Three biased qubits on a triangle with ZZ coupling, and one mode with rotating-wave coupling

With Pauli matrices X, Y, Z and an untruncated oscillator a, in units of a's quantum,
H = 0.5(X₁ + X₂ + X₃) + 1.5(Z₁ + Z₂ + Z₃) + Z₁Z₂ + Z₁Z₃ + Z₂Z₃ + a†a + [(0.5(X₁ − X₂ + X₃) − 0.5i(Y₁ − Y₂ + Y₃))a† + h.c.].
Bound the ground energy E from below, by sums of squares and by constraints on the ground state's moments.

Bounds are rounded outwards (lower ones down, upper ones up). Gaps and percentages come from the printed numbers, unless stated otherwise.

H is real and commutes with the relabelling (3 → 1, 1 → 3). A Ritz state with up to 8 quanta gives E ≤ −4.2135276, which is S ≈ 1.00 below the uncoupled level at −3.212. Dropping the square A†A with A = 0.5(X₁ − X₂ + X₃) − 0.5i(Y₁ − Y₂ + Y₃) + a leaves −1.5 + 0.5(X₁ + X₂ + X₃) + Z₁ + Z₂ + Z₃ + 0.5(X₁X₂ + Y₁Y₂ − X₁X₃ − Y₁Y₃ + X₂X₃ + Y₂Y₃) + Z₁Z₂ + Z₁Z₃ + Z₂Z₃, so E ≥ −5.6176, a gap of 1.4 S.

Any other squares A†A may be dropped too, if what remains acts on the qubits alone. Letting A combine a, a† and qubit operators of the same symmetry gives −4.3788, closing 88% of that gap. Further terms in A, the best pair first, with the runners-up in brackets:
Z₂a and Z₂a†: −4.2721, 96% closed (in their place, the pair with X₂a would reach about −4.3116 and that with Z₁Z₂Z₃a −4.3262).
Z₁Z₃a and Z₁Z₃a†: −4.2236, 99% closed (in their place, the pair with Z₁Z₂Z₃a would reach about −4.2236 and that with X₁X₃a −4.2423).
X₂a and X₂a†: −4.2177, 99.7% closed (in their place, the pair with iY₂a would reach about −4.2178 and that with (Z₁X₂a + X₂Z₃a) −4.2181).

Allowing every A that is linear in the oscillator is the same as minimizing ⟨H⟩ over moments of degree 2 with all ⟨A†A⟩ ≥ 0, and gives −4.21389. An eigenstate also has ⟨[H, O]⟩ = 0, which that optimum violates. Of the most violated cases, these four gain most, with shares from unrounded bounds:
[H, Y₁Y₂a] = −0.5i(Y₁ − Y₂) − 0.5i(Y₁Z₂ − Z₁Y₂) − 0.5Y₁Y₂X₃ + 0.5iY₁Y₂Y₃ − 3i(X₁Y₂a + Y₁X₂a) − Y₁Y₂a + i(Y₁Z₂a + Z₁Y₂a) − 2i(X₁Y₂Z₃a + Y₁X₂Z₃a) − i(Y₁Z₂a² + Y₁Z₂a†a − Z₁Y₂a² − Z₁Y₂a†a) has the mean −0.011. Imposed alone, it closes 3.1% of what is left.
[H, X₁a] = −0.5 − 0.5Z₁ + 0.5(X₁X₂ − X₁X₃) − 0.5i(X₁Y₂ − X₁Y₃) − X₁a + 3iY₁a + 2i(Y₁Z₂a + Y₁Z₃a) + Z₁a² − Z₁a†a has the mean −0.0074. Imposed alone, it closes 3.0% of what is left.
[H, X₁X₂a] = 0.5(X₁ − X₂) + 0.5(X₁Z₂ − Z₁X₂) − 0.5X₁X₂X₃ + 0.5iX₁X₂Y₃ − X₁X₂a + 3i(X₁Y₂a + Y₁X₂a) + 2i(X₁Y₂Z₃a + Y₁X₂Z₃a) − X₁Z₂a² + X₁Z₂a†a + Z₁X₂a² − Z₁X₂a†a has the mean 0.011. Imposed alone, it closes 2.6% of what is left.
[H, X₁X₂X₃a] = −0.5(X₁X₂ − X₁X₃ + X₂X₃) − 0.5(X₁X₂Z₃ − X₁Z₂X₃ + Z₁X₂X₃) − X₁X₂X₃a + 3i(X₁X₂Y₃a + X₁Y₂X₃a + Y₁X₂X₃a) + X₁X₂Z₃a² − X₁X₂Z₃a†a − X₁Z₂X₃a² + X₁Z₂X₃a†a + Z₁X₂X₃a² − Z₁X₂X₃a†a has the mean −0.013. Imposed alone, it closes 2.0% of what is left.
A ground state has ⟨O†[H, O]⟩ ≥ 0 as well, since O cannot lower its energy. One case limits the fourth moment:
O = a²: ⟨X₁a†²a − X₂a†²a + X₃a†²a − i(Y₁a†²a − Y₂a†²a + Y₃a†²a) + 2a†²a²⟩ ≤ 0.

In the table O runs over the products whose commutator fits the degree, and ⟨Oᵢ†[H, Oⱼ]⟩ is a positive matrix. A row keeps the bound from a subset of its constraints if that came out higher.
constraints | moments | lower bound | gap/S | time
degree 2: squares | 127 | −4.21389 | 3.6e-4 | 30 ms
and [H, O] | 127 | −4.213558 | 3.0e-5 | 40 ms
and O†[H, O] | 127 | −4.213558* | 3.0e-5 | 0.2 s
degree 4: squares alone | 311 | −4.21389 | 3.6e-4 | 0.3 s
and O†[H, O] for O = a² | 311 | −4.21364 | 1.1e-4 | 0.2 s
and [H, O] | 311 | −4.2135317 | 4.1e-6 | 0.3 s
and O†[H, O] | 311 | −4.2135317* | 4.1e-6 | 9 s
*Proved, but the solver was too inaccurate to tell whether these constraints give more.
Squares of degree 4 alone gain nothing, as their quartic terms cannot cancel. The solver's residuals are bounded with the ground state's ‖aᵏψ‖ ≤ 3ᵏ, which follows from taking those powers for O. Maximizing ⟨H⟩ under the last row's constraints gives E ≤ −4.170 with no trial state.

With ⟨H⟩ held below the Ritz bound, the sixth row encloses these moments of the equal mixture of ground states:
moment | first row's optimum (uncertified) | proved
⟨X₁⟩ | −0.786 | [−0.7874, −0.7870]
⟨Z₁⟩ | −0.284 | [−0.2841, −0.2840]
⟨X₂⟩ | 0.529 | [0.5299, 0.5304]
⟨Z₂⟩ | −0.497 | [−0.4972, −0.4970]
⟨Z₁Z₂⟩ | −0.036 | [−0.0359, −0.0357]
⟨Z₁Z₃⟩ | −0.079 | [−0.0788, −0.0786]
⟨X₁a⟩ | −0.885 | [−0.8875, −0.8871]
⟨iY₁a⟩ | −0.330 | [−0.3271, −0.3268]
⟨X₂a⟩ | 0.640 | [0.6399, 0.6402]